A moment hierarchy for spins 3/2 on a ring of 13

All 13 sites have spin s = 3/2. H = Σ J Sᵢ·Sⱼ over 13 bonds:
J = 1 on 1–2, 1–13, 2–3, 3–4, 4–5, 5–6, 6–7, 7–8, 8–9, 9–10, 10–11, 11–12, 12–13
It has 6.7×10⁷ states and 26 site symmetries. Enclose its ground-state energy E₀.

Bounds are rounded outwards (lower ones down, upper ones up), and μ is rounded up. Gaps and percentages come from the printed bounds.

Luttinger–Tisza. The matrix J has det(x − J) = (x − 2)(x⁶ + x⁵ − 5x⁴ − 4x³ + 6x² + 3x − 1)². Its lowest eigenvalue is about −1.9419 (2-fold), so J + μ ⪰ 0 for μ = 1.942. Then H + ½Σ μSᵢ² is a sum of squares, and E₀ ≥ −½Σ μ s(s+1) = −½(13×1.942×3.75) ≥ −47.337. With s² instead, unentangled states have ⟨H⟩ ≥ −28.402.

Or split H into solvable pieces and their symmetry images, and add up the minima. S(A) sums the spins on the sites A:
  0.5 S₁·S(2,13) ≥ −0.5×(3/2)×(3 + 1) = −3 [13 images]
Pairs in several pieces get their full J: 2×0.5 = 1 on 1–2 (and pairs equivalent by symmetry). So E₀ ≥ −13×3 = −39. Luttinger–Tisza's optimum would make 0.5 S₁·S(2,13) ≈ −3.64, below its minimum.

Matrix-product states of spin 1/2 keeping 10, 30, 100 and 300 multiplets (5 s) certify E₀ ≤ −36.214, −36.263, −36.264 and −36.264. From below, minimize ⟨H⟩ over moments that obey ⟨O†O⟩ ≥ 0 for O in a growing span of operators, and two commutator conditions that any ground state meets. Quadratics are Sᵢ·Sⱼ, Sᵢ×Sⱼ and the symmetric traceless tensors SᵢᵃSⱼᵇ (also with i = j). Gaps are relative to the best trial energy, −36.264:
  the identity and the 13 spins, which is Luttinger–Tisza with the best μ (6 moments, <0.1 s): E₀ ≥ −47.334, gap 31%
  + quadratics on the 13 bonds (34 moments, <0.1 s): E₀ ≥ −37.411, gap 3.2%
  + quadratics on 26 pairs within distance 2 (68 moments, <0.1 s): E₀ ≥ −37.267, gap 2.8%
  + quadratics on all 78 pairs (153 moments, 0.2 s): E₀ ≥ −36.867, gap 1.7%
  + ⟨[H, Sᵢ·Sⱼ×Sₖ]⟩ = 0 (153 moments, 0.1 s): E₀ ≥ −36.860, gap 1.6%
  + ⟨[O†, [H, O]]⟩ ≥ 0 (153 moments, 0.3 s): E₀ ≥ −36.804, gap 1.5%
  + Sᵢ(Sⱼ·Sₖ) and Sᵢ·Sⱼ×Sₖ on connected sites (253 moments, 0.3 s): E₀ ≥ −36.655, gap 1.1%
So −2.8197 ≤ E₀/13 ≤ −2.7895. Entanglement gains at least −28.402 + 36.264 = 7.862, and the enclosure's width, 0.391, is 5.0% of that.

The quadratics gain 10.467 in reaching −36.867. That bound falls to −37.449 (6% of the gain lost) without Sᵢ·Sⱼ, falls to −42.875 (57% of the gain lost) without Sᵢ×Sⱼ and falls to −36.878 (under 1% of the gain lost) without the tensors.

Uncertified mean ⟨Sᵢ·Sⱼ⟩ in the last relaxation (trial state in brackets):
  distance 1: −2.82 (−2.79) on 13 pairs like 1–2
  distance 2: 1.74 (1.74) on 13 pairs like 1–3
  distance 3: −1.33 (−1.32) on 13 pairs like 1–4
  distance 4: 0.90 (0.89) on 13 pairs like 1–5
  distance 5: −0.54 (−0.53) on 13 pairs like 1–6
  distance 6: 0.17 (0.17) on 13 pairs like 1–7
The pieces' gap of 7.5% arises as the trial state's unrounded correlations give 0.5 S₁·S(2,13) ≈ −2.79 against −3.

With ⟨H⟩ at most the trial energy, quadratics and commutators certify that in any ground state ⟨Sᵢ·Sⱼ⟩, averaged over the 13 pairs like 1–3, is in [1.55, 1.85], out of [−3.75, 2.25]. Likewise S(S+1) ≤ 3.6, so the total spin is 1/2.